Random pinning in a harmonic anisotropic triangular lattice: the zero-point energy

Atoms of mass 1 on the infinite anisotropic triangular lattice (parallel chains, joined by zigzag bonds) have one displacement x each. A site has 2 chain bonds and 4 zigzag bonds. A bond costs ½K(x_i − x_j)², with K = 2 (chain) and 1 (zigzag), and each site has a tether x². Independently, with probability 1/2, each tether has its stiffness multiplied by 4.
Bound the quantum ground-state energy per atom, e, with ħ = 1.

Bounds and ranges, including those in percent, are rounded outwards (lower ends down, upper ends up). Gaps and other percentages come from the printed bounds.

Let ξ = 1 or 4 be the factor on a tether's stiffness, so that ξ_k = ⟨ξᵏ⟩ = 5/2, 17/2, 65/2, 257/2. With D the force-constant matrix in mass-weighted coordinates, e = ½ tr √D per atom. This is 1.551518 to 1.551519 if every ξ = 1, and 1.987042 to 1.987043 if every ξ = 4. It is jointly concave in the ξ's and, as a trace norm, jointly convex in their square roots. By Jensen's inequality, the uniform crystal with ξ = 5/2 gives e ≤ 1.7844, and that with ξ = 9/4 = ⟨√ξ⟩² gives e ≥ 1.7480. Raising one ξ lowers D^(−1/2), and with it the slope of e in any other, so e is also concave in the probability. Two pure domains thus give e ≥ 1/2 × 1.551518 + 1/2 × 1.987042 ≥ 1.7692.

At most μ₀ = 1 mode per atom can have ω > 0. The moments μ_k = tr Dᵏ per atom are sums over closed walks on the atoms. Staying has the weight (8 + 2ξ)/m, and stepping along a bond −K/m. Using one tether j times brings a factor ξ_j:
μ₁ = 8 + 2ξ₁ = 13
μ₂ = 76 + 32ξ₁ + 4ξ₂ = 190
μ₃ = 776 + 456ξ₁ + 96ξ₂ + 8ξ₃ = 2992
μ₄ = 8260 + 6208ξ₁ + 1728ξ₂ + 96ξ₁² + 256ξ₃ + 16ξ₄ = 49444

Now 2e sums ω over the modes, and μ_k sums ω²ᵏ. By Hölder's inequality, e ≤ ½√(μ₀μ₁) ≤ 1.8028 and e ≥ ½√(μ₁³/μ₂) ≥ 1.7002. Polynomials that are nonnegative for ω ≥ 0 and have no odd power beyond ω, summed over the modes, do better:
(ω − 3)²(ω − 4)²(ω² + 14ω + 61) = ω⁶ − 62ω⁴ + 2245ω² − 8232ω + 8784 ≥ 0, so 16464e ≤ 8784μ₀ + 2245μ₁ − 62μ₂ + μ₃, or e ≤ 1.7725.
ω(ω − 3)²(ω − 4)²(61ω³ + 854ω² + 4309ω + 8232) = 61ω⁸ − 3194ω⁶ + 64621ω⁴ − 762480ω² + 1185408ω ≥ 0, so 2370816e ≥ 762480μ₁ − 64621μ₂ + 3194μ₃ − 61μ₄, or e ≥ 1.7608.

Such polynomials with n double roots need the moments up to μ_2n, and the best roots are Gauss nodes. The moments are exact, from an expansion in the fluctuations of ξ with the listed number of terms.
n | μ_2n/μ_(2n−1) | terms | e ≥ | e ≤ | gap/upper bound | seconds from n − 1 to n
2 | 16.5 | 32 | 1.7628 | 1.7722 | 0.53% | 0.003
3 | 17.5 | 116 | 1.76942 | 1.77070 | 0.072% | 0.004
4 | 18.0 | 398 | 1.770382 | 1.770573 | 0.011% | 0.007
5 | 18.3 | 1310 | 1.770528 | 1.770559 | 0.0018% | 0.01
6 | 18.5 | 4235 | 1.770552 | 1.770558 | 0.00034% | 0.03
In all, 1.770552 ≤ e ≤ 1.770558.

The random mixture lies 0.071% to 0.073% above two pure domains. At other probabilities, with n = 11:
probability | μ₁ | μ₂ | e ≥ | e ≤ | excess over domains
0.1 | 10.6 | 127.6 | 1.595568 | 1.595569 | 0.031% to 0.032%
0.25 | 11.5 | 151 | 1.661404 | 1.661405 | 0.060% to 0.061%
0.75 | 14.5 | 229 | 1.879077 | 1.879078 | 0.048% to 0.049%
0.9 | 15.4 | 252.4 | 1.943919 | 1.943920 | 0.022% to 0.023%